Two electrons on a sphere around a magnetic monopole, between two solvable couplings

Two electrons on a sphere that is pierced evenly by two flux quanta have H = ½(π₁² + π₂²) + V, with V = 15/r along the chord r, for unit radius. For a radius of 15 bohr the energy is E/225 hartree. The π are kinetic momenta, every Landau level is kept, and there is no Zeeman term. E is the lowest level with total angular momentum 0, whose states are spatially symmetric.

Bounds are rounded outwards (lower ones down, upper ones up), and λ's fraction of the way between the solvable couplings is rounded down. Relative errors come from the printed numbers.

Write the state as f(r) times the free state in the lowest Landau level. On f, H = 1 + K + V, and means ⟨…⟩ have the weight r⁵ on [0, 2]. Here Krᵏ = ¼k(k + 6) rᵏ − k(k + 4) rᵏ⁻². With V = λ/r and ε = E − 1, f = Σcₖrᵏ needs k(k + 4)cₖ = λcₖ₋₁ + [¼(k − 2)(k + 4) − ε]cₖ₋₂, with c₀ = 1.

To end at degree 3 the series needs ε = 27/4, and then c₁ = (1/5)λ, c₂ = −9/16 + (1/60)λ², c₃ = −(25/336)λ + (1/1260)λ³ and c₄ = 99/2048 − (101/26880)λ² + (1/40320)λ⁴. The largest zero of c₄, λ² = 303/4 + √3789, λ ≈ 11.71772, gives the nodeless ground state f ≈ 1 + 2.344r + 1.726r² + 0.4051r³.

To end at degree 4 the series needs ε = 10, and then c₁ = (1/5)λ, c₂ = −5/6 + (1/60)λ², c₃ = −(149/1260)λ + (1/1260)λ³, c₄ = 5/32 − (55/8064)λ² + (1/40320)λ⁴ and c₅ = (5449/453600)λ − (379/1814400)λ³ + (1/1814400)λ⁵. The largest zero of c₅, λ² = 379/2 + √(56457/4), λ ≈ 17.55857, gives likewise f ≈ 1 + 3.512r + 4.305r² + 2.220r³ + 0.4109r⁴.

ε(λ) is concave, being a minimum of linear functions, and λ = 15 lies at least 0.56195 of the way from 11.71772 to 17.55857, so ε ≥ 27/4 + 0.56195 × 13/4 ≥ 8.5763. The two exact states, used as trial states, give the tangents 27/4 + 3.28228 × 0.560778 ≤ 8.5907 and 10 − 2.55857 × 0.552635 ≤ 8.5861, whose slopes are their means of 1/r.

At λ = 15 itself, take ε = 8.49, the best from a scan, and stop at degree 4, working with exact coefficients and rounding only for display:
f ≈ 1 + 3r + 3.0425r² + 1.2104r³ + 0.14045r⁴
(K + V − 8.49)f ≈ 0.0007905r³ + 0.2121r⁴.
Both are positive, so Barta gives ε ≥ 8.49.
With 9.29 and degree 3:
f ≈ 1 + 3r + 2.9758r² + 1.0485r³
(K + V − 9.29)f ≈ −0.01537r² − 2.663r³.
Their signs differ everywhere, so the mean energy is lower and ε ≤ 9.29.

⟨Krᵏ⟩ = 0 and ⟨r⟩ = 12/7 give ⟨r²⟩ = 3, ⟨r³⟩ = 16/3, ⟨r⁴⟩ = 48/5, ⟨r⁵⟩ = 192/11, ⟨r⁶⟩ = 32, ⟨r⁷⟩ = 768/13 and ⟨r⁸⟩ = 768/7. So Barta's unrounded f has ⟨f²⟩ ≈ 567.83, mean 8.49 + 0.092157067 and variance 0.00023294. The series ends at degree 5 with one change of sign at λ ≈ 13.97, where the second level is therefore at least 55/4, and it rises with λ, so Temple subtracts 0.00023294/(55/4 − 8.582157067).

Against the estimate ε ≈ 8.58211726 from 14 powers:
method | ε | relative error
chord | ≥ 8.5763 | 0.068%
series of degree 4 | ≥ 8.49 | 1.1%
Temple | ≥ 8.5821119 | 6.2×10⁻⁵%
better tangent | ≤ 8.5861 | 0.046%
series of degree 3 | ≤ 9.29 | 8.2%
mean of Barta's f | ≤ 8.582158 | 0.00047%
Hence 9.5821119 ≤ E ≤ 9.582158.